Consistent marginals for the spin-3/2 XXZ chain with rhombic anisotropy

Each site n ∈ ℤ has a spin Sₙ of length 3/2 (ħ = 1), and

H = Σₙ [−(SˣₙSˣₙ₊₁ + SʸₙSʸₙ₊₁) − 0.5 SᶻₙSᶻₙ₊₁ − 0.25 [(Sˣₙ)² − (Sʸₙ)²]].

Bound the ground-state energy per site, e, by requiring a cluster's density matrix to look translation invariant.

Gaps and percentages come from the printed, rounded numbers.

On S₁S₂S₃, sharing each term equally among its copies gives

K = −(1/2) (Sˣ₁Sˣ₂ + Sʸ₁Sʸ₂ + Sˣ₂Sˣ₃ + Sʸ₂Sʸ₃) − (1/4) (Sᶻ₁Sᶻ₂ + Sᶻ₂Sᶻ₃) − (1/12) [(Sˣ₁)² − (Sʸ₁)² + (Sˣ₂)² − (Sʸ₂)² + (Sˣ₃)² − (Sʸ₃)²],

whose translates add up to H. The sectors of K begin at −2.66281 for even parity of the number of steps down from all spins up and −2.66281 for odd. So e ≥ −2.66281 (bounds are verified and rounded outwards). Averaged over translations, the true state has the same reduced density matrix (marginal) on S₁S₂ and S₂S₃, and minimizing ⟨K⟩ under that condition raises the bound to −2.65847. To see what matters, each row below requires one more operator to have the same mean on all its copies in the cluster. Each was picked for its gain and simplicity, from up to 13 tried at that step.

operator | copies' means in the previous optimal density matrix | e ≥ | part of the full gain so far
(Sˣₙ)² | 2.221, 2.206, 2.221 | −2.65921 | 83%
(Sˣₙ)² − (Sʸₙ)² | 1.465, 1.430, 1.465 | −2.65853 | 99%

The multipliers of these conditions add terms that cancel between translates. Rounded, they give the certificate

K′ = −0.5 (Sˣ₁Sˣ₂ + Sʸ₁Sʸ₂) − 0.5 (Sˣ₂Sˣ₃ + Sʸ₂Sʸ₃) − 0.25 Sᶻ₁Sᶻ₂ − 0.25 Sᶻ₂Sᶻ₃ − 0.06 [(Sˣ₁)² − (Sʸ₁)²] − 0.13 [(Sˣ₂)² − (Sʸ₂)²] − 0.06 [(Sˣ₃)² − (Sʸ₃)²] + 0.18 (Sˣ₁)² − 0.36 (Sˣ₂)² + 0.18 (Sˣ₃)².

The sectors of K′ begin at −2.65856 for even parity and −2.65856 for odd. So e ≥ −2.65856. The last row's −2.65853 uses the multipliers before rounding, and the full −2.65847 uses all the conditions, in separate certificates.

On S₁…S₄, equal shares give −2.65792, and equal marginals on S₁S₂S₃ and S₂S₃S₄ give −2.65278.

operator | copies' means in the previous optimal density matrix | e ≥ | part of the full gain so far
(Sˣₙ)²(Sˣₙ₊₁)² | 4.976, 4.943, 4.976 | −2.65423 | 72%
(Sᶻₙ)² | 0.816, 0.756, 0.756, 0.816 | −2.65283 | 99%

Rounded, the multipliers of these conditions give

K″ = −0.34 (Sˣ₁Sˣ₂ + Sʸ₁Sʸ₂) − 0.32 (Sˣ₂Sˣ₃ + Sʸ₂Sʸ₃) − 0.34 (Sˣ₃Sˣ₄ + Sʸ₃Sʸ₄) − 0.16 Sᶻ₁Sᶻ₂ − 0.18 Sᶻ₂Sᶻ₃ − 0.16 Sᶻ₃Sᶻ₄ − 0.06 [(Sˣ₁)² − (Sʸ₁)²] − 0.065 [(Sˣ₂)² − (Sʸ₂)²] − 0.065 [(Sˣ₃)² − (Sʸ₃)²] − 0.06 [(Sˣ₄)² − (Sʸ₄)²] + 0.1 (Sˣ₁)²(Sˣ₂)² − 0.2 (Sˣ₂)²(Sˣ₃)² + 0.1 (Sˣ₃)²(Sˣ₄)² + 0.02 (Sᶻ₁)² − 0.02 (Sᶻ₂)² − 0.02 (Sᶻ₃)² + 0.02 (Sᶻ₄)².

The sectors of K″ begin at −2.65314 for even parity and −2.65308 for odd. So e ≥ −2.65314. The last row's −2.65283 uses the multipliers before rounding, and the full −2.65278 uses all the conditions, in separate certificates.

Matrix-product states of bond dimension χ give e ≤ −2.6498 (χ = 2) and −2.6500 (χ = 4 to 32). The best product state found has −2.6319, so the correlation energy is about 0.0181. The table's three lower bounds impose no condition, equal means for the terms of H, and equal marginals. The gap from the third to −2.6500 is given relative to the correlation energy.

cluster | states | no condition | terms of H | marginals | gap | time
S₁S₂ | 16 | −2.694 | −2.694 | −2.694 | 243% | 0.3 s
S₁S₂S₃ | 64 | −2.66281 | −2.662 | −2.65847 | 47% | 0.03 s
S₁…S₄ | 256 | −2.65792 | −2.65351 | −2.65278 | 15% | 0.5 s

Hence −2.65278 ≤ e ≤ −2.6500. The lower bound comes from the marginals on S₁…S₄, by a separate certificate that is not printed. On S₁…S₄, operators outside H close 21% of the gap left at −2.65351.

uncertified mean | optimum on 3 spins | on 4 | trial state
SˣₙSˣₙ₊₁ + SʸₙSʸₙ₊₁ | 2.361 | 2.336 | 2.324
SᶻₙSᶻₙ₊₁ | −0.125 | −0.101 | −0.091
(Sˣₙ)² − (Sʸₙ)² | 1.441 | 1.469 | 1.487
(Sˣₙ)² | 2.216 | 2.225 | 2.232

The optimum has entropy 1.00 bits on S₁S₂S₃ but 1.13 on S₁S₂, a drop that no translation-invariant state can have. On S₁…S₄ the drop is 1.1 bits.

With coefficient g on O = (Sˣₙ)² − (Sʸₙ)², equal marginals within S₁S₂S₃ and freshly optimized trial states with χ ≤ 16 give:

g | e ≥ | e ≤ | product state | gap | ⟨O⟩ at the optimum | in the trial state
−0.125 | −2.488 | −2.468 | −2.439 | 69% | 1.258 | 1.402
−0.25 | −2.65847 | −2.6500 | −2.6319 | 47% | 1.441 | 1.487
−0.375 | −2.8437 | −2.8390 | −2.8273 | 40% | 1.513 | 1.534
−0.5 | −3.0356 | −3.0329 | −3.0250 | 34% | 1.555 | 1.565
−0.75 | −3.43082 | −3.42982 | −3.42597 | 26% | 1.603 | 1.606